Weighted clusters for the spin-1/2 XXZ model in a field on the J₁–J₂ triangular lattice, J = (1, 0.8), Δ = 2, h = 7

Spins 1/2 sit on the infinite J₁–J₂ triangular lattice. Its 2D cell has one site (A), and A(1,0) is A shifted by (1,0) cells. Each cell's six bonds form two symmetry classes:
class 1, J₁ = 1: A–A(1,0), A–A(0,1), A–A(1,−1) (first neighbours, making a connected net)
class 2, J₂ = 0.8: A–A(1,1), A–A(2,−1), A–A(1,−2) (second neighbours, making separate nets)
H = Σ J (SˣᵢSˣⱼ + SʸᵢSʸⱼ + Δ SᶻᵢSᶻⱼ) − h Σ Sᶻᵢ counts each bond once, with Δ = 2, h = 7 and ħ = 1. Bound the ground-state energy per site, e.

Bounds are rounded outwards (lower ones down, upper ones up), and a tiny safety margin can shift even round values. Gaps and percentages come from the printed numbers.

Let t₁, t₂ be the means of ⟨SˣSˣ + SʸSʸ⟩ over each class, z₁, z₂ those of ⟨SᶻSᶻ⟩ over each class and m that of ⟨Sᶻ⟩ over the sites. Then e = 3t₁ + 2.4 t₂ + 6z₁ + 4.8 z₂ − 7m. Let each bond take the field (35/54)|J| from each end. One bond splits by its total Sᶻ, with levels −1, 0, −4/27, 31/27 in class 1; −0.8, 0, −16/135, 124/135 in class 2. Term by term, e ≥ −3 × 1 − 3 × 0.8 = −5.4000.

Any state bounds e from above. These repeat a unit along the given cell vectors, perhaps with commuting or disjoint gates on top, so that interval arithmetic can evaluate them on the infinite lattice.
optimized unit | repeated by | e ≤
four unentangled spins | (2,0) (0,2) | −1.75 + 10⁻⁶
four spins with 24 commuting gates exp(−iθSᶻSᶻ), one a bond, in local axes | (2,0) (0,2) | −1.8247
one 16-site cluster | (4,−4) (2,2) | −1.8022
one 16-site cluster joined by three 4-site gates | (4,−4) (2,2) | −1.8159

For Anderson's cluster bound, spread one cell's total couplings, 3 for t₁, 2.4 for t₂, 6 for z₁, 4.8 for z₂ and −7 for m, over the matching terms in a cluster, to make an operator W. Averaged over its symmetry copies, ⟨W⟩ = e in the ground state, so e ≥ λ for its lowest eigenvalue λ. The weights can be tuned, and other terms added with weights that cancel over equivalent places, since neither changes that average. These are six of 50 clusters tried with tuned weights, each the best trade-off of bound and simplicity in its size range, except V, picked as a weaker contrast:
I, A with four of its twelve neighbours: A, A(−1,0), A(0,−1), A(−1,1), A(1,0)
II, A with six of its twelve neighbours: A, A(−1,0), A(0,−1), A(−1,1), A(1,0), A(−1,−1), A(−2,1)
III, a triangle with six of its 19 neighbours: A, A(1,0), A(0,−1), A(1,−1), A(−1,1), A(−1,0), A(0,1), A(2,0), A(0,−2)
IV, a tetrahedron with eight of its 20 neighbours: A, A(1,0), A(0,1), A(1,1), A(2,0), A(1,−1), A(−1,1), A(0,2), A(−1,0), A(0,−1), A(2,1), A(1,2)
V, a class-2 triangle with nine of its 22 neighbours: A, A(1,1), A(−1,2), A(1,0), A(−1,1), A(0,2), A(−1,0), A(2,0), A(1,−1), A(1,2), A(−2,2), A(−1,3)
VI, A with its twelve neighbours: A, A(1,0), A(−1,0), A(0,1), A(0,−1), A(1,−1), A(−1,1), A(1,1), A(−1,−1), A(2,−1), A(−2,1), A(1,−2), A(−1,2)

The table has certified lower bounds on e, with the number of free weights in brackets. The gap is from a row's best bound to the best trial state's energy, relative to that energy's magnitude, 1.8247.
cluster | sites | bonds by class | equal weights | tuned weights | added pair terms | added three-site terms | gap | seconds
I | 5 | 6+3 | −2.4001 | −2.1070 (11) | none free | −2.0218 (22) | 11% | 0.2
II | 7 | 10+6 | −2.3147 | −2.0131 (20) | −2.0110 (22) | −1.9572 (71) | 7.3% | 0.6
III | 9 | 14+10 | −2.1714 | −1.9499 (29) | −1.9425 (35) | −1.9108 (157) | 4.7% | 3
IV | 12 | 23+15 | −2.0876 | −1.8998 (23) | −1.8941 (31) | −1.8680 (178)* | 2.4% | 46
V | 12 | 18+12 | −2.3332 | −2.2864 (5) | −2.2670 (7) | −2.2502 (29) | 23% | 8
VI | 13 | 24+18 | −2.2095 | −1.8821 (10) | −1.8770 (12) | not run | 2.9% | 5
A * marks a search that stopped early. On IV, tuned weights close 71% of the gap from −2.0876, added pair terms 2.2% and added three-site terms 9.9%. The 9 sites of III beat the 12 of V by 0.3394.

Number the sites of I from 1 to 5. Each row's terms share its weight evenly.
for | terms | equal weight | mean in a ground state of that W | tuned weight
t₁ | 1–2 | 0.5 | 0.000 | 0.213
t₁ | 1–3, 1–4 | 1 | 0.000 | 1.248
t₁ | 1–5 | 0.5 | 0.000 | 0.7
t₁ | 2–3, 2–4 | 1 | 0.000 | 0.839
t₂ | 3–4 | 0.8 | −0.500 | 0.76
t₂ | 3–5, 4–5 | 1.6 | 0.000 | 1.64
z₁ | 1–2 | 1 | 0.250 | 0.841
z₁ | 1–3, 1–4 | 2 | 0.000 | 2.402
z₁ | 1–5 | 1 | 0.250 | 1.321
z₁ | 2–3, 2–4 | 2 | 0.000 | 1.436
z₂ | 3–4 | 1.6 | −0.250 | 1.362
z₂ | 3–5, 4–5 | 3.2 | 0.000 | 3.438
m | 1 | −1.4 | 0.500 | −1.235
m | 2 | −1.4 | 0.500 | −1.058
m | 3, 4 | −2.8 | 0.000 | −3.146
m | 5 | −1.4 | 0.500 | −1.561
Equal weights let m be 0.000 on site 3 but 0.500 on the equivalent site 5. Tuning gives these two terms the weights −1.57 and −1.56, and both means become 0.234 in a mixture of the tuned W's lowest states. For total Sᶻ = −1/2, 1/2, 3/2, 5/2, W's lowest levels are −1.0814, −2.1070, −2.1070, −0.8000, and no other sector goes below the least of them. With these rounded weights, interval Cholesky factorization proves W ≥ −2.1071, so e ≥ −2.1071. The table's −2.1070 comes from a separate certificate, with the weights tuned to seven decimals.

The best lower bound is the table's entry for IV with added three-site terms, whose certificate isn't printed. So −1.8680 ≤ e ≤ −1.8247, which is 0.0747 to 0.1180 below the unentangled state's −1.75. Diagonalizing 16 sites with periods (4,−4) (1,3) gives an uncertified −1.6549, which the upper bound rules out for the infinite lattice.
uncertified mean | optimum of cluster IV | best trial state | difference × coefficient in e
t₁ | −0.0295 | −0.0239 | 0.0168
t₂ | −0.0483 | −0.0204 | 0.0670
z₁ | 0.0071 | 0.0039 | −0.0192
z₂ | 0.0034 | 0.0044 | 0.0048
m | 0.2460 | 0.2498 | −0.0266
The last column adds up to 0.0428, which differs from cluster IV's gap of 0.0433 owing to rounding.

Retuning cluster IV, without added terms, at other values of h gives these bounds, beside some of its uncertified means:
h | e ≥ | m
1 | −1.1307 | 0.01
3 | −1.2151 | 0.09
5 | −1.4598 | 0.17
9 | −2.4042 | 0.26
11 | −2.9869 | 0.34
15 | −4.8001 | 0.50
Used as a trial state at another h, the original ground state has energy e + (−m)(h − 7), which can't be below that row's bound. Since e ≤ −1.8247, h = 9 gives m ≤ (−2.4042 + 1.8247)/(−2) ≤ 0.290 and h = 5 gives m ≥ (−1.4598 + 1.8247)/2 ≥ 0.182.